Anisotropic chiral Rabi model: which of two sectors lies lower

A doublet (σz = ±1, σ₊ = σ₋† = |↑⟩⟨↓|) couples to untruncated oscillators a and b. In units of a's quantum,
H = a†a + b†b + 0.5σz + 0.2(aσ₊ + a†σ₋) + 0.4(b†σ₊ + bσ₋).
E₁ is the lowest energy among the states that H connects to |0,0,↓⟩ (no quanta in a, none in b), and E₂ the same for |0,0,↑⟩. Enclose E₂ − E₁.

Bounds, which may include a small safety margin, are rounded outwards (lower ones down, upper ones up), and pivots are rounded down. Gaps come from the printed numbers.

First sector. aσ₊ annihilates |0,0,↓⟩, and b†σ₊ and a†σ₋ alternately generate |0,0,↓⟩, |0,1,↑⟩, |1,1,↓⟩, |1,2,↑⟩, |2,2,↓⟩, …. In this chain d(n) = ⟨n|H|n⟩ and β(n) = ⟨n−1|H|n⟩², counting sites from 0.
|j,j,↓⟩: d(2j) = j + j − 0.5 = 2j − 0.5, β(2j) = 0.04j.
|j,j+1,↑⟩: d(2j+1) = j + (j+1) + 0.5 = 2j + 1.5, β(2j+1) = 0.16(j+1).
Thus d = −0.5, 1.5, 1.5, 3.5, 3.5, 5.5, 5.5, 7.5, … and β = 0, 0.16, 0.04, 0.32, 0.08, 0.48, 0.12, 0.64, ….

Second sector. bσ₋ annihilates |0,0,↑⟩, and a†σ₋ and b†σ₊ alternately generate |0,0,↑⟩, |1,0,↓⟩, |1,1,↑⟩, |2,1,↓⟩, |2,2,↑⟩, ….
|j,j,↑⟩: d(2j) = j + j + 0.5 = 2j + 0.5, β(2j) = 0.16j.
|j+1,j,↓⟩: d(2j+1) = (j+1) + j − 0.5 = 2j + 0.5, β(2j+1) = 0.04(j+1).
Thus d = 0.5, 0.5, 2.5, 2.5, 4.5, 4.5, 6.5, 6.5, … and β = 0, 0.04, 0.16, 0.08, 0.32, 0.12, 0.48, 0.16, ….

In the first sector, ψ = (10, −2) has Σψ² = 104 and Σdψ² = −50 + 6 = −44, and the links subtract 2(20√0.16) ≥ 16, so ⟨H⟩ ≤ (−44 − 16)/104 ≤ −0.576. For any weight q > 0, a link can lower the energy by at most qψ(n)² + (β/q)ψ(n−1)², by a completed square. So H ≥ diag R, with R(n) = d(n) − q(n) − β(n+1)/q(n+1) and q(0) = 0. In the second sector, q(2j) = 1.6j and q(2j+1) = j+1 give
R(2j) = 2j + 0.5 − 1.6j − 0.04 = 0.4j + 0.46,
R(2j+1) = 2j + 0.5 − (j+1) − 0.1 = j − 0.6.
Beyond site 3, R(n) ≥ R(4) = 1.26 ≥ x = 0.259, so there the pivots of H − x, eliminated inwards by p(n) = d(n) − x − β(n+1)/p(n+1), are at least q(n). From q(4) = 3.2, rounding down:
p(3): 2.241 − 0.32/3.2 → 2.141
p(2): 2.241 − 0.08/2.141 → 2.203
p(1): 0.241 − 0.16/2.203 → 0.168
p(0): 0.241 − 0.04/0.168 → 0.002
All are positive, so E₂ ≥ 0.259 > −0.576 ≥ E₁.

Conversely, for E₂, ψ = (8, −10, 2) has Σψ² = 168 and Σdψ² = 32 + 50 + 10 = 92, and the links subtract 2(80√0.04 + 20√0.16) ≥ 48, so ⟨H⟩ ≤ (92 − 48)/168 ≤ 0.262. For E₁, q(2j) = 1.6j and q(2j+1) = 1.6(j+1) give
R(2j) = 2j − 0.5 − 1.6j − 0.1 = 0.4j − 0.6,
R(2j+1) = 2j + 1.5 − 1.6(j+1) − 0.025 = 0.4j − 0.125.
Beyond site 3, R(n) ≥ R(4) = 0.2 ≥ x = −0.579, and from q(4) = 3.2:
p(3): 4.079 − 0.08/3.2 → 4.054
p(2): 2.079 − 0.32/4.054 → 2
p(1): 2.079 − 0.04/2 → 2.059
p(0): 0.079 − 0.16/2.059 → 0.001
Hence 0.835 ≤ E₂ − E₁ ≤ 0.262 + 0.579 = 0.841.

With more digits, and the two gaps' sum relative to the splitting of about 0.838:
last site kept | E₁ | E₂ | both gaps/splitting | decided | time
1 | [−0.57794, −0.57703] | [0.243, 0.301] | 0.070 | yes | 6 ms
2 | [−0.577763, −0.577727] | [0.26035, 0.26111] | 9.5e-4 | yes | 6 ms
3 | [−0.57775510, −0.57775491] | [0.260400, 0.260433] | 4.0e-5 | yes | 6 ms
So 0.838154 ≤ E₂ − E₁ ≤ 0.838189 from the last row, against 1 without the coupling. The last row's upper states have ⟨a†a⟩ ≈ 3.71e-4, ⟨b†b⟩ ≈ 0.0368 and ⟨σz⟩ ≈ −0.927, against ⟨a†a⟩ ≈ 0.598, ⟨b†b⟩ ≈ 0.0193 and ⟨σz⟩ ≈ −0.156 (uncertified).

With the couplings scaled by λ:
λ | E₂ − E₁
0.25 | [0.952, 0.953]
0.5 | [0.909, 0.910]
0.75 | [0.871, 0.872]
1 | [0.838, 0.839]
1.25 | [0.808, 0.809]
1.5 | [0.781, 0.782]
2 | [0.735, 0.736]